Electrons at fillings 1/5, 4/11 and 5/7 of the n = 2 Landau level, in an inversion layer

Spin-polarized electrons on the infinite plane are confined to the n = 2 Landau level, with ν particles per flux quantum. Lengths are in magnetic lengths ℓ, and energies in e²/ℓ. The Coulomb law is averaged over a frozen Fang–Howard profile of density ∝ z² exp(−z/0.5). The pair potential v(r) has the transform v̂(k) = (2π/k)(8 + 4.5k + 0.75k²)/(8(1 + 0.5k)³). The level's form factor is F = 1 − x + (1/8)x², with x = k². We bound ε, the least interaction energy per particle less the uniform mean field, in this projected model.

Bounds are rounded outwards: lower ones and their terms down, and upper ones (the trial states' energies) up. Gaps and percentages come from the printed numbers.

The guiding centres Rⱼ have a structure factor s = ⟨|Σⱼ exp(ik·Rⱼ)|²⟩/N ≥ 0, averaged over angles and without the mean density's peak. Write x = k² and [f] = ∫s f exp(−x/2) dx. A particle has on average aₘ = 2ν − 2(−1)ᵐ + [Lₘ] ≥ 0 partners of relative angular momentum m, with Laguerre's Lₘ(x). The statistics make aₘ = 0 for even m. Pairs of holes can't be negative in number either, so aₘ ≥ 8 − 4/ν for odd m. With U = (1 − x + (1/8)x²)² v̂/(4π), ε = ε₀ + [U]/2, where ε₀ = −½∫U exp(−x/2) dx = −0.23864, rounded down. Since s ≥ 0, any W ≤ U has [W] ≤ [U]. A certificate is a W whose moment the constraints bound from below. Interval arithmetic proves each inequality for all x > 0.

Those are the pair constraints. For three-fermion operators O, ⟨O†O + OO†⟩ ≥ 0 gives matrix conditions on the same unknowns. T2 is for a pair with odd m and a hole with angular momentum j about it, up to some m + j. Its diagonal is aₘ/4 + [ψ] ≥ 1, where ψ = 2(i!/(i + l)!) xˡ Lᵢ⁽ˡ⁾(x)² exp(−x/2), i = min(m, j) and l = |m − j|. T1 is for three particles, up to some total angular momentum, and starts with 3a₁ + a₃ ≥ 16 − 16/(3ν).

ν = 1/5.
W = 0.0302L₀ + 0.0136L₂ + 0.0114L₃ + 0.0203L₄ + 0.0086L₅ + 0.003L₆ + 0.0008L₇ = 0.0879 − 0.2092x + 0.3174x²/2 − 0.2666x³/6 + 0.1363x⁴/24 − 0.0434x⁵/120 + 0.0086x⁶/720 − 0.0008x⁷/5040 ≤ U

x | 0.5 | 1.3 | 2 | 4.7 | 7 | 10.7 | 15
U | 0.1163 | 0.0016 | 0.0352 | 0.0597 | 0.0007 | 0.6823 | 4.664
W | 0.0178 | 0.0015 | 0.0289 | 0.0596 | −0.0092 | 0.6795 | 4.496

So [W] = 0.0926 − 0.1758ν + 0.0114a₃ + 0.0086a₅ + 0.0008a₇, and ε ≥ −0.23864 + 0.02872 = −0.20992.

ν = 4/11. Use T2 for m = 1 and j = 1, with ψ = 2(1 − x)² exp(−x/2). The optimum with pair constraints alone violates it, with a₁/4 + [ψ] = 0.838.
W = 0.0105L₀ + 0.00625L₁ + 0.0053L₂ + 0.0111L₄ + 0.0028L₅ + 0.025ψ = 0.03595 − 0.07525x + 0.0999x²/2 − 0.0724x³/6 + 0.0251x⁴/24 − 0.0028x⁵/120 + 0.025ψ ≤ U

x | 0.5 | 1.2 | 2 | 4 | 5.7 | 10 | 14.3
U | 0.1163 | 0.0001 | 0.0352 | 0.0781 | 0.0233 | 0.4186 | 3.676
W | 0.0191 | −0.0001 | 0.0231 | 0.0666 | 0.0227 | 0.3641 | 3.676

So [W] = 0.0607 − 0.0719ν + 0.0028a₅ + 0.025(a₁/4 + [ψ] − 1), and ε ≥ −0.23864 + 0.01727 = −0.22137.

ν = 5/7. Use T2 for m = 3 and j = 2, with ψ = (2/3)x(3 − 3x + (1/2)x²)² exp(−x/2). The optimum with pair constraints alone violates it, with a₃/4 + [ψ] = 0.919.
W = 0.02448L₀ + 0.00793L₂ + 0.0116425L₃ + 0.01736L₄ + 0.00427L₅ + 0.01337ψ = 0.0656825 − 0.1415775x + 0.1897175x²/2 − 0.1237825x³/6 + 0.03871x⁴/24 − 0.00427x⁵/120 + 0.01337ψ ≤ U

x | 0.5 | 1.2 | 2 | 4.1 | 7.1 | 10 | 15
U | 0.1163 | 0.0001 | 0.0352 | 0.0763 | 0.0019 | 0.4186 | 4.664
W | 0.0253 | 0.0001 | 0.0281 | 0.0762 | 0.0018 | 0.3939 | 4.658

So [W] ≥ 0.01742 + 0.0083(a₃ − 12/5) + 0.00427(a₅ − 12/5) + 0.01337(a₃/4 + [ψ] − 1), and ε ≥ −0.23864 + 0.00871 = −0.22993.

Upper bounds come from Hartree–Fock states. Uniform occupation gives νε₀, and each density wave adds its direct energy less its exchange.

State | ν = 1/5 | ν = 4/11 | ν = 5/7
uniform occupation | −0.0477 | −0.0867 | −0.1704
stripes | −0.1768 (period 6.3) | −0.1984 (period 6.2) | −0.2190 (period 6.2)
triangular Wigner crystal | −0.1930 | −0.1918 | −0.2193 (of holes)
triangular crystal of 2-particle bubbles | −0.1859 | −0.2035 | −0.2237 (of holes)
triangular crystal of 3-particle bubbles | −0.1504 | −0.2026 | −0.2185 (of holes)
triangular crystal of 4-particle bubbles | – | −0.1904 | −0.2084 (of holes)

Optimized lower bounds follow, first from the pair constraints up to a given m, and last with one group of them left out.

Constraints | ν = 1/5 | ν = 4/11 | ν = 5/7 | Time
s ≥ 0 alone | −0.2387 | −0.2387 | −0.2387 | –
m ≤ 1 | −0.2387 | −0.2387 | −0.2387 | 0.1 s
m ≤ 3 | −0.2387 | −0.2387 | −0.2387 | 0.2 s
m ≤ 5 | −0.2139 | −0.2234 | −0.2309 | 0.07 s
m ≤ 7 | −0.2097 | −0.2227 | −0.2300 | 0.1 s
m ≤ 11 | −0.2093 | −0.2224 | −0.2300 | 0.1 s
m ≤ 15 | −0.2093 | −0.2224 | −0.2299 | 0.2 s
m ≤ 19 | −0.2092 | −0.2224 | −0.2299 | 0.2 s
pairs and T1 to 15 | −0.2092 | −0.2220 | −0.2299 | 0.4 s
pairs and T2 to 4 | −0.2092 | −0.2202 | −0.2299 | 0.3 s
pairs and T2 to 10 | −0.2090 | −0.2186 | −0.2293 | 0.9 s
pairs and T1 to 15 and T2 to 16 | −0.2083 | −0.2172 | −0.2290 | 2.1 s
m ≤ 19 without the statistics' zeros | −0.2093 | −0.2226 | −0.2300 | –
m ≤ 19 without aₘ ≥ 0 | −0.2214 | −0.2249 | −0.2299 | –
m ≤ 19 without hole pairs | – | – | −0.2325 | –

With gaps relative to the best trial state's gain over uniform occupation:
At ν = 1/5, −0.2083 ≤ ε ≤ −0.1930 (11%); T1 and T2 close 5.6% of the gap that pairs leave.
At ν = 4/11, −0.2172 ≤ ε ≤ −0.2035 (12%); T1 and T2 close 28% of the gap that pairs leave.
At ν = 5/7, −0.2290 ≤ ε ≤ −0.2237 (9.9%); T1 and T2 close 15% of the gap that pairs leave.

The first amplitudes at the relaxations' optima are uncertified, and 0 means under 0.0005.

m | 1 | 3 | 5 | 7
pseudopotential Vₘ | 0.321 | 0.277 | 0.234 | 0.195
ν = 1/5: aₘ with pair constraints | 0.12 | 0 | 0 | 0
with T1 and T2 | 0.19 | 0 | 0 | 0.54
in the best trial state | 0.01 | 0.17 | 0.71 | 1.39
ν = 4/11: aₘ with pair constraints | 1.49 | 0 | 0 | 2.45
with T1 and T2 | 1.32 | 0.34 | 0.46 | 2.33
in the best trial state | 1.07 | 0.58 | 1.37 | 1.85
ν = 5/7: aₘ with pair constraints | 2.78 | 2.40 | 2.40 | 2.41
with T1 and T2 | 2.77 | 2.40 | 2.40 | 3.15
in the best trial state | 2.80 | 2.46 | 2.64 | 2.87